Bosons with three-body repulsion on the stacked kagome lattice at filling 1/2

Each site of the infinite stacked kagome lattice (kagome layers directly above one another) holds any number of bosons, n = b†b. A site has 4 in-plane bonds and 2 interlayer bonds.
H = −Σ_in-plane K_ij − ½ Σ_interlayer K_ij + Σ u_i, with K_ij = b_i†b_j + h.c. and u = −5n(n − 1) + 10n(n − 1)(n − 2).
Bound e, the lowest energy per site at mean density ⟨n⟩ = 1/2.

Bounds and percentage ranges are rounded outwards (lower ends down, upper ends up). Gaps and other percentages come from the printed numbers.

Anderson's bound writes H as a sum of overlapping cluster Hamiltonians h, each at least its lowest level. A chemical potential handles the density: replacing u by v = u + 8.09n shifts e by 4.045. Each h conserves N = Σ n, so small N can be diagonalized (levels at or near the minimum are rounded down, to certified floors). For the tail of large N, h is bounded by a sum of one-site floors, since ±K_ij ≤ n_i + n_j.
An in-plane bond has h = −K₁₂ + 0.2(v₁ + v₂). On |1, 1⟩, |2, 0⟩ (symmetrized) it is [3.236, −2; −2, 1.236]. For N = 0…4 the lowest levels are 0, 0.618, −0.0001, 0.562, 1.381. For whole n the floor is 2n³ − 7n² + 5.618n ≥ 9n − 19.146 on each end, so h ≥ 9N − 38.292, which is at least 6.708 from N = 5 on.
An interlayer bond has 1/2 times the h of an in-plane bond.
So e ≥ −4.045 + 2 × (−0.0001) − 0.0001 ≥ −4.046.

For the star of bonds around a site, let h be 0.52u + 3.63n at the centre, plus the mean of 0.38u + 2.81n − 2K over its 4 in-plane neighbours, plus the mean of 0.1u + 0.7n − 0.5K over its 2 interlayer neighbours. For N = 0…9 the lowest levels are 0, 0.246, 0.107, 0.129, 0.043, 0.022, −0.0013, 0.021, 0.062, 0.154, and none is below 0.283 from there to N = 16. For whole n the floor is 5.2n³ − 18.2n² + 14.13n ≥ 3n − 8.94 on the centre, 0.95n³ − 3.325n² + 2.5775n ≥ 3n − 6.545 on each of 4 tips and 0.5n³ − 1.75n² + 1.35n ≥ 3n − 7.2 on each of 2 tips, so h ≥ 3N − 49.52, which is at least 1.48 from N = 17 on. The stars add up to H with u replaced by u + 7.14n, so e ≥ −3.57 − 0.0013 ≥ −3.572.

Trial states bound e from above. The best Gutzwiller product of one-site states that was found without phase separation has probabilities P(0), P(1), … ≈ 0.641, 0.220, 0.138, 0.001, <0.001, … with |⟨b⟩| = 0.65. From its unrounded amplitudes, on-site energy −1.3308 and hopping −2.0921 give e ≤ −3.422. Products of clusters of 2 sites, holding 1/4 of the in-plane bonds, give −3.427. Those of 3 sites, holding 1/2 of the in-plane bonds, give −3.433. Gathering everything into a cluster product of density 1, with the rest empty, gives 1/2 × (−6.936), or e ≤ −3.468.

In the table, a cluster's bonds first have equal weights within a class, each with its share of its ends. Then each u, n and bond gets its own weight. The chemical potential is optimized for every entry. Sectors up to the listed N (lower for a row's smaller clusters) are certified one by one, on symmetric states, which hold the lowest level by Perron–Frobenius. A star's rim is the bonds among its tips. Gaps from the reweighted bounds to −3.468 are relative to T = 1.92, the size of the hopping energy in the phase-separated state.
clusters | sites | N ≤ | states in the largest sector | e ≥ (equal) | e ≥ (reweighted) | gap | seconds
bonds | 2, 2 | 24 | 13 | −4.046 | −4.046 | 30% | 0.2
triangles + interlayer bonds | 3, 2 | 8 | 10 | −3.869 | −3.806 | 18% | 0.1
4-rings | 4 | 10 | 76 | −3.763 | −3.763 | 15% | 0.07
stars | 7 | 17 | 5104 | −3.572 | −3.571 | 5.4% | 3
stars with their rims | 7 | 17 | 9733 | −3.581 | −3.569 | 5.3% | 5

Once averaged over the lattice's symmetries, a state has the same ⟨n⟩, ⟨u⟩ and ⟨K⟩ throughout each class, and reweighting exploits that. The optimum of the equally weighted stars with their rims has these uncertified averages:
part | averages | its best share of the class's u or K
α: 1 site of degree 6 | ⟨n⟩ = 0.47, ⟨u⟩ = −1.39 | 0.47
β: 4 sites of degree 2 | ⟨n⟩ = 0.52, ⟨u⟩ = −1.63 | 0.43
γ: 2 sites of degree 1 | ⟨n⟩ = 0.48, ⟨u⟩ = −1.47 | 0.10
4 in-plane bonds α–β | ⟨K⟩ = 0.80 | 0.89
2 interlayer bonds α–γ | ⟨K⟩ = 0.78 | 1.00
2 in-plane bonds β–β | ⟨K⟩ = 0.89 | 0.11
After reweighting, ⟨u⟩ = −1.51 on sites, ⟨K⟩ = 0.83 on in-plane bonds and ⟨K⟩ = 0.81 on interlayer bonds. Leaving the weights of n, of u or of the bonds unoptimized gives −3.576, −3.574 or −3.579. With all weights free, also making equivalent sites agree on every P(n) up to n = 4 gives −3.568. At the reweighted optimum (−3.569) the 7-site cluster has N = 0 and 6 with weights 0.42 and 0.58. Thus −3.568 ≤ e ≤ −3.468, and the Gutzwiller bound is too high by 2.3% to 7.7% of T.

With the hopping scaled by s, using reweighted stars:
s | e ≥ | Gutzwiller e ≤ | its largest |⟨b⟩|
1/4 | −2.536 | −2.499 | 0
1/2 | −2.707 | −2.560 | 0.44
3/4 | −3.085 | −2.930 | 0.60
5/4 | −4.102 | −3.963 | 0.67
3/2 | −4.660 | −4.529 | 0.68
2 | −5.826 | −5.696 | 0.69
As e is concave in s, the true hopping energy at s = 1 is at least (−5.826 + 3.468)/1 = −2.358 and at most (−3.468 + 3.085)/0.25 = −1.532.